Quantum bond vibrations in the cation of indenyl, C₉H₇⁺

In a Su–Schrieffer–Heeger model without Coulomb terms, 8 π electrons in all, each of spin ½, move on 9 carbon atoms, bonded along 1–2–3–4–5–6–7–8–9–1, 4–8. The one-electron matrix h has −t on each of the 10 bonds, and each t is the coordinate of its own untruncated oscillator, with the potential (t − 1)²/κ and the quantum ω. In units of an unstrained bond's hopping, κ = 0.6 and ω = 0.1. Enclose the ground energy E, counted from the free oscillators' zero-point energy.

Bounds are rounded outwards (lower ones down, upper ones up), and both terms of a bond's energy are rounded so as to lower it. The tables' gaps come from the printed numbers.

At t = 1, det(x + h) = (x⁴ + 2x³ − 2x² − 3x + 1)(x⁵ − 2x⁴ − 4x³ + 7x² + 3x − 4). The occupied Hückel levels are −2.323, −1.545, −1.194, −0.729, which before rounding give −11.581. A Lewis structure that doubles 1–9, 3–4, 5–6, 7–8, at t = 1.6, gives E ≤ −4·2.6 = −10.4.

At any geometry the electrons' energy is at least −tr|X| − μ, with X = h − μ, and tr|X| ≤ tr(A + XA⁻¹X)/2 for every matrix A > 0. That is quadratic in the t's, so H lies above a set of softened harmonic oscillators. For μ = 0 and a diagonal A, each atom adds −A/2. A bond gains −ct², with c the mean of 1/A on its two atoms, and its ground energy is −c/(1 − κc) + (ω/2)(√(1 − κc) − 1).
A = 2.1, as in McClelland's bound, gives E ≥ −9·1.05 − 10(0.6667 + 0.0078) = −16.195. Better, take A = 2 on the seven atoms with two bonds and 2.4 on the two atoms with three bonds:
five bonds of type 2–2: c = 1/2, 1 − κc = 7/10, energy −0.7143 − 0.0082
four bonds of type 2–3: c = 11/24, 1 − κc = 29/40, energy −0.6322 − 0.0075
one bond of type 3–3: c = 5/12, 1 − κc = 3/4, energy −0.5556 − 0.0067
So E ≥ −(7·2 + 2·2.4)/2 − 5·0.7225 − 4·0.6397 − 1·0.5623 = −16.1336.

From above, relaxing the bonds to t = 1 + κp, with p the bond order, moves the levels to −3.10, −2.13, −1.59, −1.08, at an elastic cost of 2.117. From the unrounded levels, that determinant gives E ≤ −13.682, and mixing in states with one phonon and one electron–hole pair gives E ≤ −13.722 (10 ms). The unrounded levels' HOMO–LUMO gap goes from 0.434 to 0.769. The tables give upper minus lower bound relative to the upper bound's gain over Hückel, here 2.141. The choice A = |X|, with μ at the Fermi level, makes the inequality exact at one geometry. At the relaxed one its diagonal is 1.84, 1.84, 1.80, 2.08, 1.62, 1.82, 1.62, 2.08, 1.80. The first two rows are worked above, and each later bound is a separate certificate with a full matrix A.
A | E ≥ | gap
a number | −16.195 | 116%
by number of bonds | −16.1336 | 113%
|X| with every t ≈ 1.35 | no bound: the oscillators are unstable | undefined
|X| at the relaxed geometry | −13.880 | 7.4%
optimized (10 ms) | −13.864 | 6.6%

At the relaxed geometry the comparison potential touches the true one and is convex, so for classical nuclei that geometry is the global minimum (to 10⁻⁶ in energy). The optimized A leaves frequencies of 0.37, 0.47, 0.59, 0.60, 0.69, 0.71, 0.73, 0.80, 0.80, 0.84 times ω. Against the determinant it loses 0.182, 6.0% of that in the potential's minimum and 94.0% in zero-point energy, while the phonon admixture gains 0.040. Uncertified:
bonds | Hückel p | relaxed t | mean t in the lower bound
1–2 | 0.73 | 1.45 | 1.43
1–9, 2–3 | 0.55 | 1.32 | 1.33
3–4, 8–9 | 0.66 | 1.42 | 1.40
4–5, 7–8 | 0.39 | 1.21 | 1.23
4–8 | 0.54 | 1.32 | 1.30
5–6, 6–7 | 0.66 | 1.40 | 1.39

one change | range of relaxed t | E ≥, relaxed A | E ≥, optimized A | E ≤ | gap
ω = 0.03 | as above | −13.742 | −13.740 | −13.695 | 2.1%
ω = 0.3 | as above | −14.273 | −14.179 | −13.786 | 18%
ω = 0.5 | as above | −14.667 | −14.459 | −13.838 | 28%
ω = 1 | as above | −15.651 | −15.075 | −13.936 | 48%
κ = 0.1 | 1.04 to 1.07 | −11.967 | −11.966 | −11.937 | 8.1%
κ = 0.2 | 1.08 to 1.15 | −12.350 | −12.348 | −12.294 | 7.6%
κ = 0.3 | 1.11 to 1.22 | −12.732 | −12.728 | −12.651 | 7.2%
κ = 1.2 | 1.39 to 1.94 | unstable | −16.169 | −15.872 | 6.9%
κ = 1.5 | 1.48 to 2.20 | unstable | −17.351 | −16.954 | 7.4%